Bounds from concavity in the attractive Hubbard model on a chain with four-rings, hexagons and four sites per cell at n = 1

Spin-½ electrons move on an infinite one-dimensional lattice with sites A, B, C and D in each cell. Each cell's bonds, with the far end's cell offset in brackets, are of three types:
  α: A–B, C–D
  β: A–C, B–D
  γ: B–D(1), C–A(1)
Each site has three bonds.

  H = −Σ_bonds t T_ij + Σ_sites (U/2) q_i²,

with T_ij = Σ_σ (c†_iσ c_jσ + h.c.) and q_i = n_i − 1. Here t = 1 and U = −1. There is n = 1 electron per site, and e is the ground-state energy per site. What do energy bounds at other values of U prove about w = ⟨∂H/∂U⟩ per site, in any ground state at U = −1?

Bounds on e and w are rounded outwards (lower ones down, upper ones up), and a tiny safety margin can shift even round values. Gaps come from the printed numbers.

Here w = 0.5⟨q_i²⟩, averaged over equivalent terms. The ground state at U = −1 is a trial state at any other U, so e(U) ≤ e(−1) + (U + 1)w. A lower bound at a larger U therefore limits w from below, and one at a smaller U from above.

Lower bounds come from Anderson's argument. In a symmetry-averaged state equivalent terms have equal means, so one cell of H has the same mean as any cluster operator h with the same total coefficient for each type of term. That mean is at least the lowest level of h over all particle numbers. All sites are equivalent. The coefficients are optimized on the sites A0 B0 D0 D1, and then on A0 B0 C0 D0 A1 B1 C1 D1, there with T_ij and S_i·S_j allowed on further pairs (S_i the spin at i), in 2 s a point. Sites are named by position, so B1 is site B of cell 1. Upper bounds are from matrix-product states of bond dimension up to 56. The gap between the two is given relative to the energy that the upper bound gains over uncorrelated sites, filled at random so as to minimize just the on-site terms.

At U = −1, with sites numbered from 1 as listed, the coefficients on four sites round to
  h = −2 T_12 − 2 T_23 − 2 T_24 − 2 q_2².
With 0, 1, 2, … electrons the lowest levels are about −2.00, −4.61, −8.000, −8.000, −8.000, −8.000, −8.000, −4.61, −2.00. The proved minimum gives e ≥ −8.0001/4 ≥ −2.001.

At U = −2, the coefficients on four sites round to
  h = −2 T_12 − 2 T_23 − 2 T_24 − 4 q_2².
The levels are about −4.00, −6.00, −9.211, −9.211, −9.211, −9.211, −9.211, −6.00, −4.00. The proved minimum gives e ≥ −9.2112/4 ≥ −2.303.

The table's other lower bounds, including all those on 8 sites, come from separate certificates that are not shown. Unless stated otherwise, what follows uses the better lower bound in each row.
U | lower bound, 4 sites | lower bound, 8 sites | upper bound | uncorrelated sites | gap
−4 | −3.001 | −2.854 | – | – | –
−3 | −2.638 | −2.502 | – | – | –
−2 | −2.303 | −2.178 | −2.117 | −1.000 | 5.5%
−1.5 | −2.148 | −2.027 | – | – | –
−1 | −2.001 | −1.884 | −1.826 | −0.500 | 4.4%
−0.75 | −1.930 | −1.814 | – | – | –
−0.5 | −1.862 | −1.747 | −1.691 | −0.250 | 3.9%
−0.25 | −1.796 | −1.682 | – | – | –
0 | −1.733 | −1.619 | – | – | –

The chords from U = −1 are:
  to −4: w ≤ (−1.826 + 2.854)/3 ≤ 0.343
  to −3: w ≤ (−1.826 + 2.502)/2 ≤ 0.338
  to −2: w ≤ (−1.826 + 2.178) ≤ 0.352
  to −1.5: w ≤ (−1.826 + 2.027)/0.5 ≤ 0.402
  to −0.75: w ≥ (−1.814 + 1.826)/0.25 ≥ 0.048
  to −0.5: w ≥ (−1.747 + 1.826)/0.5 ≥ 0.158
  to −0.25: w ≥ (−1.682 + 1.826)/0.75 ≥ 0.192
  to 0: w ≥ (−1.619 + 1.826) ≥ 0.207
So 0.207 ≤ w ≤ 0.338, from U = 0 and −3. The trial state has 0.277 (uncertified). With four sites the range is 0.093 to 0.392. The short chord to −0.75 is not the best, and over so small a step the gap 0.058 amounts to 0.23 in w.

At U = −2 the best chords go to 0 and −4: w ≥ (−1.619 + 2.117)/2 ≥ 0.249 and w ≤ (−2.117 + 2.854)/2 ≤ 0.369, against 0.305 in the trial state.
At U = −0.5 the best chords go to 0 and −3: w ≥ (−1.619 + 1.691)/0.5 ≥ 0.144 and w ≤ (−1.691 + 2.502)/2.5 ≤ 0.325, against 0.264 in the trial state.
These two ranges overlap, so they do not prove that w changes at all. Concavity also fills in the table: e(−0.875) is at least the average of −1.884 and −1.814, so at least −1.849, and at most −1.826 + 0.125 × (0.338) ≤ −1.783.